The anatomy of a DQG certificate for formaldoxime (H₂CNOH) with its H1–C–N–O dihedral at 55°, (8e, 8o)

The model geometry is planar Cs, with these bond lengths in Å: C–N 1.26; N–O 1.39; C–H1 1.09; C–H2 1.08; O–H3 0.97. Angles: O–N–C 116°, H1–C–N 124°, H2–C–N 116°, H3–O–N 105°. Dihedrals: O–N–C–H1 0°, H3–O–N–C 180°. From there the two halves turn rigidly about C–N, until the dihedral H1–C–N–O is 55°. H is the Coulomb Hamiltonian of 8 electrons in the 8 natural orbitals of a singlet CASSCF/def2-SVP solution, with 8 inner orbitals kept full. This finite model is defined by its integrals in double precision, and its lower bounds say nothing about the continuum.

Orbitals (main atomic weights):
1: σ(C–N, C–H2); N 2p 38%, C 2s 23%, C 2p 18%
2: σ(C–N, C–H2); C 2p 50%, H2 1s 27%
3: σ(N–O); O 2p 54%, N 2p 39%
4: π(C–N); N 2p 51%, C 2p 44%
5: π*(C–N); C 2p 49%, N 2p 41%
6: σ*(N–O); N 2p 40%, O 2p 32%
7: σ*(C–N, C–H2); C 2s 37%, H2 1s 29%, N 2p 14%
8: σ*(C–N, C–H2); C 2p 44%, H2 1s 24%

The determinant Φ with occupations |22220000⟩ lies at −168.6451 hartree. E is H's lowest singlet eigenvalue, in millihartree (mEh) from there, and −E will be called the correlation energy. Which spin and symmetry blocks of the D, Q and G conditions carry the lower bound, and which squares hold its slack?

Energy bounds are rounded outwards (lower ones down, upper ones up). The gaps and percentages that follow come from the printed numbers, except the channels' shares in Φ and Ψ, which are rounded to add up to 100%.

⟨H⟩ is linear in the one- and two-electron density matrices (the moments), so its minimum under conditions that every state obeys is a lower bound, here certified in interval arithmetic. The minimizing moments are called the optimum. With annihilators a, occupations n = a†a and their total N, ⟨B†B⟩ ≥ 0 for any linear combination B of monomials aa (D), a†a† (Q) or a†a (G). The moments are spin-invariant, and obey the sum rules ⟨X(N − 8)⟩ = ⟨XS_z⟩ = 0 for X = 1 or a†a. So the 8 electrons form 10 singlet and 18 triplet pairs, as do the 8 holes. The singlet operators are P(p,q) = (a_p↑a_q↓ + a_q↑a_p↓)/√2, P(p,p) = a_p↑a_p↓ and C(p,q) = (a†_p↑a_q↑ + a†_p↓a_q↓)/√2, and the triplets are represented by R(p,q) = a_p↑a_q↑ and M(p,q) = a†_p↑a_q↓. Each condition thus splits into a singlet and a triplet channel, which are matrices with a row for each operator.

Full CI (1,764 singlet functions) gives a state Ψ with the leading weights |22220000⟩ 0.912, |22202000⟩ 0.042, |22020200⟩ 0.012, |12211010⟩ 0.0042, |21211001⟩ 0.0036, |11220011⟩ 0.0035 and occupations 1.982, 1.979, 1.963, 1.896, 0.106, 0.036, 0.020, 0.018. Ψ proves E ≤ −128.53 and is numerically exact, so a lower bound's gap to that is its own slack. DQG gives E ≥ −140.85 in 1.9 s, a gap of 12.32 mEh, or 9.6% of the correlation energy.

The multipliers found write H − L = Σ w B†B, with L the bound and w ≥ 0 in mEh, up to the sum rules and the spin average. So in Φ the squares add up to −L = 140.85 mEh. These are the largest, with the leading terms of each normalized B (all such details are uncertified).
block | terms of B that annihilate Φ | its other terms | w | ⟨B†B⟩ in Φ | product
G singlet | 0.35 C(1,8) − 0.32 C(1,7) + 0.31 C(4,5) + … | −0.26 C(3,3) + 0.19 C(2,2) + 0.13 C(5,4) + 0.08 C(1,1) + 0.05 C(8,2) + … | 1765 | 0.027 | 47.7
G singlet | 0.65 C(3,6) + 0.31 C(6,6) − 0.19 C(2,7) + … | 0.35 C(3,3) − 0.16 C(1,1) − 0.10 C(2,2) + 0.10 C(6,3) − 0.09 C(4,4) + … | 1242 | 0.015 | 18.6
G triplet | 0.55 M(3,6) − 0.50 M(1,7) + 0.45 M(2,8) + … | −0.10 M(5,4) − 0.09 M(6,3) − 0.05 M(8,2) + 0.05 M(7,1) − 0.02 M(8,1) + … | 686 | 0.025 | 17.2
G singlet | 0.54 C(2,8) − 0.52 C(1,7) + 0.32 C(2,7) + … | −0.12 C(2,2) + 0.08 C(3,3) + 0.07 C(5,4) + 0.07 C(8,2) − 0.06 C(7,1) + … | 1027 | 0.014 | 14.4
That is 70% of the sum.

In Ψ they add up to the gap, and the bound would be exact if every B annihilated Ψ. These are the largest there.
block | terms of B that annihilate Φ | its other terms | w | ⟨B†B⟩ in Ψ | product
G singlet | 0.35 C(1,8) − 0.32 C(1,7) + 0.31 C(4,5) + … | −0.26 C(3,3) + 0.19 C(2,2) + 0.13 C(5,4) + 0.08 C(1,1) + 0.05 C(8,2) + … | 1765 | 0.00068 | 1.20
G singlet | 0.60 C(4,5) + 0.27 C(1,4) + 0.26 C(2,4) + … | −0.16 C(4,4) + 0.11 C(5,4) + 0.11 C(3,3) + 0.06 C(1,1) + … | 275 | 0.0021 | 0.578
G singlet | 0.54 C(1,5) − 0.49 C(4,7) + 0.47 C(4,8) + … | −0.03 C(1,1) − 0.03 C(7,4) − 0.02 C(5,2) + 0.02 C(5,1) − 0.02 C(5,4) + … | 393 | 0.0014 | 0.550
G singlet | 0.40 C(1,4) − 0.40 C(4,5) + 0.21 C(7,8) + … | −0.17 C(4,4) + 0.09 C(2,2) − 0.08 C(5,4) + 0.06 C(1,1) + … | 232 | 0.0024 | 0.557
That is 23% of the sum.

Each channel's share of those two sums, over all its squares before rounding, and the bound without it:
channel | rows | in Φ | in Ψ | E ≥ without it | factor on the gap
D singlet | 36 | 6% | 6% | −145.83 | ×1.40
D triplet | 28 | < 1% | 7% | −141.49 | ×1.05
Q singlet | 36 | 6% | 6% | −144.69 | ×1.31
Q triplet | 28 | < 1% | 3% | −140.92 | ×1.01
G singlet | 64 | 68% | 59% | −777 | ×52.6
G triplet | 64 | 20% | 19% | −153.3 | ×2.01

Without the G singlet, the optimum violates G, for example on orbitals 4 [π(C–N)], 5 [π*(C–N)] and 6 [σ*(N–O)]. Take B₁ = a†₅↓a₄↓, B₂ = n₆↓ and B₃ = a†₄↑a₅↑.
rounded mean of | Ψ | optimum
B₁†B₁ = n₄↓(1−n₅↓) = n₄↓ − n₄↓n₅↓ | 0.944 | 0.647
B₂†B₂ = n₆↓ | 0.018 | 0.358
B₃†B₃ = (1−n₄↑)n₅↑ = n₅↑ − n₄↑n₅↑ | 0.049 | 0.173
B₁†B₂ = n₆↓a†₄↓a₅↓ | 0.000 | 0.139
B₁†B₃ = a†₄↓a₅↓a†₄↑a₅↑ = a†₄↑a†₄↓a₅↓a₅↑ | −0.201 | −0.317
B₂†B₃ = n₆↓a†₄↑a₅↑ | 0.000 | 0.151
For B = B₁ − B₂ + 2B₃, the last column gives ⟨B†B⟩ = 0.647 + 0.358 + 4×0.173 − 2×0.139 − 4×0.317 − 4×0.151 = −0.453, against 0.354 in Ψ.

Without the G triplet, the optimum violates G, for example on orbitals 3 [σ(N–O)], 4 [π(C–N)], 5 [π*(C–N)] and 6 [σ*(N–O)]. Take B₁ = a†₆↑a₃↓, B₂ = a†₅↑a₄↓ and B₃ = a†₃↑a₆↓.
rounded mean of | Ψ | optimum
B₁†B₁ = n₃↓(1−n₆↑) = n₃↓ − n₃↓n₆↑ | 0.9780 | 0.9767
B₂†B₂ = n₄↓(1−n₅↑) = n₄↓ − n₄↓n₅↑ | 0.9403 | 0.9343
B₃†B₃ = (1−n₃↑)n₆↓ = n₆↓ − n₃↑n₆↓ | 0.0148 | 0.0177
B₁†B₂ = a†₃↓a₆↑a†₅↑a₄↓ = −a†₃↓a†₅↑a₆↑a₄↓ | 0.0080 | 0.0075
B₁†B₃ = a†₃↓a₆↑a†₃↑a₆↓ = −a†₃↑a†₃↓a₆↓a₆↑ | 0.1106 | 0.1304
B₂†B₃ = a†₄↓a₅↑a†₃↑a₆↓ = −a†₃↑a†₄↓a₆↓a₅↑ | 0.0253 | 0.0680
For B = B₁ + B₂ − 10B₃, the last column gives ⟨B†B⟩ = 0.9767 + 0.9343 + 100×0.0177 + 2×0.0075 − 20×0.1304 − 20×0.0680 = −0.2720, against 0.6963 in Ψ.

Without the D singlet, the optimum violates D, for example on orbitals 4 [π(C–N)], 5 [π*(C–N)] and 8 [σ*(C–N, C–H2)]. Take B₁ = a₄↓a₄↑, B₂ = a₅↓a₅↑ and B₃ = a₈↓a₈↑.
rounded mean of | Ψ | optimum
B₁†B₁ = n₄↑n₄↓ | 0.940 | 0.935
B₂†B₂ = n₅↑n₅↓ | 0.044 | 0.052
B₃†B₃ = n₈↑n₈↓ | 0.003 | 0.001
B₁†B₂ = a†₄↑a†₄↓a₅↓a₅↑ | −0.201 | −0.219
B₁†B₃ = a†₄↑a†₄↓a₈↓a₈↑ | −0.007 | −0.028
B₂†B₃ = a†₅↑a†₅↓a₈↓a₈↑ | 0.002 | −0.008
For B = B₁ + 3B₂ + 3B₃, the last column gives ⟨B†B⟩ = 0.935 + 9×0.052 + 9×0.001 − 6×0.219 − 6×0.028 − 18×0.008 = −0.214, against 0.151 in Ψ.

Without the Q singlet, the optimum violates Q, for example on orbitals 2 [σ(C–N, C–H2)], 4 [π(C–N)] and 5 [π*(C–N)]. Take B₁ = a†₅↑a†₅↓, B₂ = a†₄↑a†₄↓ and B₃ = a†₂↑a†₂↓.
rounded mean of | Ψ | optimum
B₁†B₁ = (1−n₅↑)(1−n₅↓) = 1 − n₅↑ − n₅↓ + n₅↑n₅↓ | 0.938 | 0.932
B₂†B₂ = (1−n₄↑)(1−n₄↓) = 1 − n₄↑ − n₄↓ + n₄↑n₄↓ | 0.044 | 0.054
B₃†B₃ = (1−n₂↑)(1−n₂↓) = 1 − n₂↑ − n₂↓ + n₂↑n₂↓ | 0.005 | 0.006
B₁†B₂ = a₅↓a₅↑a†₄↑a†₄↓ = a†₄↑a†₄↓a₅↓a₅↑ | −0.201 | −0.215
B₁†B₃ = a₅↓a₅↑a†₂↑a†₂↓ = a†₂↑a†₂↓a₅↓a₅↑ | −0.012 | −0.044
B₂†B₃ = a₄↓a₄↑a†₂↑a†₂↓ = a†₂↑a†₂↓a₄↓a₄↑ | 0.003 | −0.007
For B = B₁ + 3B₂ + 3B₃, the last column gives ⟨B†B⟩ = 0.932 + 9×0.054 + 9×0.006 − 6×0.215 − 6×0.044 − 18×0.007 = −0.208, against 0.155 in Ψ.

Without the D triplet, the optimum violates D, for example on orbitals 1, 2 [σ(C–N, C–H2)] and 7, 8 [σ*(C–N, C–H2)]. Take B₁ = a₈↑a₁↑, B₂ = a₇↑a₁↑ and B₃ = a₈↑a₂↑.
rounded mean of | Ψ | optimum
B₁†B₁ = n₁↑n₈↑ | 0.00643 | 0.00616
B₂†B₂ = n₁↑n₇↑ | 0.00500 | 0.00347
B₃†B₃ = n₂↑n₈↑ | 0.00323 | 0.00147
B₁†B₂ = n₁↑a†₈↑a₇↑ | 0.00127 | 0.00170
B₁†B₃ = n₈↑a†₁↑a₂↑ | −0.00114 | −0.00182
B₂†B₃ = a†₁↑a†₇↑a₈↑a₂↑ | 0.00226 | 0.00156
For B = B₁ − B₂ + 2B₃, the last column gives ⟨B†B⟩ = 0.00616 + 0.00347 + 4×0.00147 − 2×0.00170 − 4×0.00182 − 4×0.00156 = −0.00141, against 0.00821 in Ψ.